Weighted Anderson clusters for a spin-(½, ½, 1, 1) Heisenberg strip with four sites and one heptagon per cell

Each cell n ∈ ℤ has spins aₙ, bₙ, cₙ and dₙ of lengths ½, ½, 1 and 1 (ħ = 1), and

H = Σₙ [aₙ·bₙ + aₙ·dₙ + dₙ·aₙ₊₁ + bₙ·cₙ + cₙ·cₙ₊₁].

Bound the ground-state energy per cell, e, by sharing each coupling among its copies in a finite cluster, equally and then optimally.

Gaps come from the printed, rounded bounds.

If the translates of K add up to H, then e is at least K's lowest level. All bounds are verified and rounded outwards. On the consecutive sites c₁, d₁, a₂, b₂, c₂, d₂ (written c₁…d₂), equal shares give

K = a₂·b₂ + a₂·d₂ + d₁·a₂ + b₂·c₂ + c₁·c₂.

The lowest sectors of K begin at −3.416 for total spin 0 (9 multiplets), −3.911 for 1 (21), −4.1645 for 2 (21) and −2.725 for 3 (13). So e ≥ −4.165.

On a₁…d₂, equal shares give

K = (1/2) (a₁·b₁ + a₂·b₂ + a₁·d₁ + a₂·d₂ + b₁·c₁ + b₂·c₂) + d₁·a₂ + c₁·c₂.

The lowest sectors of K begin at −3.713 for total spin 0 (30 multiplets), −4.170 for 1 (72), −3.999 for 2 (76) and −3.137 for 3 (52). So e ≥ −4.170.

The lowest multiplet has ⟨a₁·b₁⟩ = −0.14 and ⟨a₂·b₂⟩ = −0.05; ⟨a₁·d₁⟩ = −0.94 and ⟨a₂·d₂⟩ = −0.49; ⟨b₁·c₁⟩ = −0.816 and ⟨b₂·c₂⟩ = −0.833. To first order, moving part of a positive coupling to a copy with a higher mean raises the level. Optimizing and rounding gives

K = 0.3 a₁·b₁ + 0.7 a₂·b₂ + 0.1 a₁·d₁ + 0.9 a₂·d₂ + d₁·a₂ + 0.5 b₁·c₁ + 0.5 b₂·c₂ + c₁·c₂.

The lowest sectors of K begin at −3.559 for total spin 0, −4.060 for 1, −4.056 for 2 and −3.619 for 3. So e ≥ −4.060. This cluster's −4.059 in the table below uses the shares before rounding.

Matrix-product states of bond dimension χ give e ≤ −3.019 (χ = 2), −3.443 (χ = 4), −3.508 (χ = 8), −3.532 (χ = 16), −3.537 (χ = 32) and −3.538 (χ = 48). For 9 of the 16 clusters tried, picked by their results, the table has the lower bound with equal shares, that level's total spin, and the bound with optimized shares. A gap is the distance to −3.538 as a fraction of |e| ≈ 3.538.

cluster | spins | states | equal shares | total spin | gap | optimized | gap | time
c₁…d₂ | 6 | 324 | −4.165 | 2 | 18% | −4.165 | 18% | 0.02 s
b₁…d₂ | 7 | 648 | −4.142 | 3/2 | 17% | −4.133 | 17% | 0.04 s
a₁…d₂ | 8 | 1296 | −4.170 | 1 | 18% | −4.059 | 15% | 0.08 s
a₁…a₃ | 9 | 2592 | −4.250 | ½ | 20% | −4.059 | 15% | 0.1 s
b₁…b₃ | 9 | 2592 | −4.297 | 3/2 | 21% | −4.133 | 17% | 0.1 s
c₁…c₃ | 9 | 3888 | −3.890 | 2 | 9.9% | −3.756 | 6.2% | 0.1 s
d₁…d₃ | 9 | 3888 | −4.038 | 2 | 14% | −4.033 | 14% | 0.2 s
c₁…d₃ | 10 | 11664 | −3.760 | 3 | 6.3% | −3.712 | 4.9% | 0.6 s
a₁…c₃ | 11 | 15552 | −3.961 | 1 | 12% | −3.723 | 5.2% | 0.8 s

So −3.712 ≤ e ≤ −3.538. The lower bound comes from the row c₁…d₃, whose shares are listed below. The cluster b₁…b₃, which cuts a₁·b₁, a₁·d₁, c₀·c₁ on the left and a₃·d₃, b₃·c₃, c₂·c₃ on the right, leaves an optimized gap of 0.595, which is 2.7 times the 0.218 of c₁…c₃, which cuts a₁·d₁, b₁·c₁, c₀·c₁ on the left and a₃·d₃, c₃·c₄ on the right. On a₁…d₂ optimizing gains 0.111. With the rest kept equal, reweighting aₙ·bₙ alone recovers 2% of the unrounded gain; aₙ·dₙ alone, 78%; bₙ·cₙ alone, 1% (separate gains need not add up).

On c₁…d₃, the rounded shares below, listed from left to right, prove e ≥ −3.712. At the optimum, some state of the lowest level gives all copies of a term one mean. The means are uncertified.

term | copies' means at equal shares | new shares | common mean at the optimum | trial state
aₙ·bₙ | −0.27, −0.09 | 0.4, 0.6 | −0.192 | −0.139
aₙ·dₙ | −0.67, −0.77 | 0.44, 0.56 | −0.712 | −0.707
dₙ·aₙ₊₁ | −0.74, −0.68 | 0.36, 0.64 | −0.710 | −0.707
bₙ·cₙ | −0.63, −0.92 | 0.72, 0.28 | −0.770 | −0.795
cₙ·cₙ₊₁ | −1.47, −1.28 | 0.46, 0.54 | −1.328 | −1.191

With coupling J on cₙ·cₙ₊₁, the cluster a₁…d₂ has these rounded best shares. The upper bounds use χ ≤ 16.

J | equal-share bound | shares of aₙ·bₙ | aₙ·dₙ | bₙ·cₙ | e ≥ | e ≤
0.25 | −3.028 | 0.2, 0.8 | 0.05, 0.95 | 0.3, 0.7 | −2.915 | −2.731
0.5 | −3.386 | 0.3, 0.7 | 0.1, 0.9 | 0.4, 0.6 | −3.274 | −2.974
1.5 | −5.033 | 0.3, 0.7 | 0.2, 0.8 | 0.5, 0.5 | −4.942 | −4.149
2 | −5.947 | 0.25, 0.75 | 0.2, 0.8 | 0.5, 0.5 | −5.874 | −4.795